Three bosons on a ring with a barrier

Three bosons (ħ = m = 1) move in the continuum on a ring of circumference 4, with −2 ≤ x ≤ 2, in the potential v(x) = 0.2χ[−0.25, 0.25], where χ is 1 on its interval and 0 elsewhere. They have the softened dipolar repulsion w(r) = 0.5/(r² + 0.5625)^(3/2) along the chord r = (4/π)|sin(πΔx/4)|. E is the lowest level without flux. What does a flux Φ of half a quantum do?

Bounds, including those on w and one-particle levels, are rounded outwards (lower ones down, upper ones up). Gaps come from the printed numbers.

The lowest one-particle levels are:
Φ | orbital | free wavenumber | energy to first order in v | certified at least
0 | 1 | 0 | 0 + 0.025 | 0.023
0 | 2, 3 | ±(1/2)π | 1.234 + 0.025 ± 0.023 | 1.236, 1.281
½ | 1, 2 | ±(1/4)π | 0.308 + 0.025 ± 0.024 | 0.309, 0.356
Dropping w gives E ≥ 3 × 0.023 = 0.069, and w ≥ w(4/π) ≥ 0.154 for each of three pairs raises that to 0.531.

A preliminary trial state gives E ≤ 1.38. Bazley's inequality w ≥ P[P(w + c)⁻¹P]⁻¹P − c holds for any projection P and shift c > 0. If P keeps the orbital products with energy under the cutoff 1.38 + 3c, all others stay at or above 1.38, and a finite matrix gives the bound. Projected singly, the pairs in the orbitals (1,1,1), even or odd under exchange, would trade means for harmonic means:
pair | number | ⟨w⟩ | 1/⟨1/(w + 0.3)⟩ − 0.3
(1,1) even | 3 | 0.466 | 0.352
First order is about 0.069 + 3 × 0.466 ≈ 1.467. The cutoff 2.28 keeps three states and gives 1.127. The best trial state's main configurations in the first eight orbitals have these uncertified weights.
orbitals | energy | in that matrix's lowest state | in the best trial state
(1,1,1) | 3 × 0.023 = 0.069 | 0.9994 | 0.9693
(1,2,2) | 0.023 + 2 × 1.236 = 2.495 | left out | 0.0155
(1,3,3) | 0.023 + 2 × 1.281 = 2.585 | left out | 0.0142
(1,1,3) | 2 × 0.023 + 1.281 = 1.327 | 0.0006 | 0.0005
all others | – | under 0.0005 | 0.0005

Rayleigh–Ritz gives upper bounds, and gaps are relative to w's effect, 1.30.
c | cutoff | states | lower | upper | gap | time
0.3 | 2.28 | 3 | 1.12 | 1.47 | 27% | 40 ms
1 | 4.38 | 10 | 1.351 | 1.376 | 1.9% | 40 ms
3 | 10.38 | 25 | 1.3701 | 1.3715 | 0.11% | 40 ms
7 | 22.38 | 80 | 1.371145 | 1.371224 | 0.0061% | 50 ms
15 | 46.38 | 203 | 1.3712039 | 1.3712098 | 0.00045% | 80 ms
At the fixed cutoff 22.38, c = 0.35 gives 1.370581, c = 3.5 gives 1.371079, c = 7 gives 1.371145 and c = 7.7 gives only the omitted states' 22.38 − 3 × 7.7 = −0.72. Altogether 1.3712039 ≤ E ≤ 1.3712098.

The same method encloses the other state.
state | bound without w | main orbitals and weight | lower | upper | minus E
lowest level at Φ = ½ | 0.927 | (1,2,2), 62% | 2.2905126 | 2.2905185 | [0.9193028, 0.9193146]
The flux raises the ground state by between 0.9193028 and 0.9193146.

Other repulsions give:
w | ground state at Φ = 0 | at Φ = ½ | shift
0.05/(r² + 0.5625)^(3/2) | [0.20997, 0.20998] | [1.09372, 1.09373] | [0.88374, 0.88376]
0.125/(r² + 0.5625)^(3/2) | [0.41372, 0.41373] | [1.31906, 1.31907] | [0.90533, 0.90535]
0.25/(r² + 0.5625)^(3/2) | [0.74320, 0.74321] | [1.65880, 1.65881] | [0.91559, 0.91561]
0.75/(r² + 0.5625)^(3/2) | [1.96759, 1.96760] | [2.88704, 2.88705] | [0.91944, 0.91946]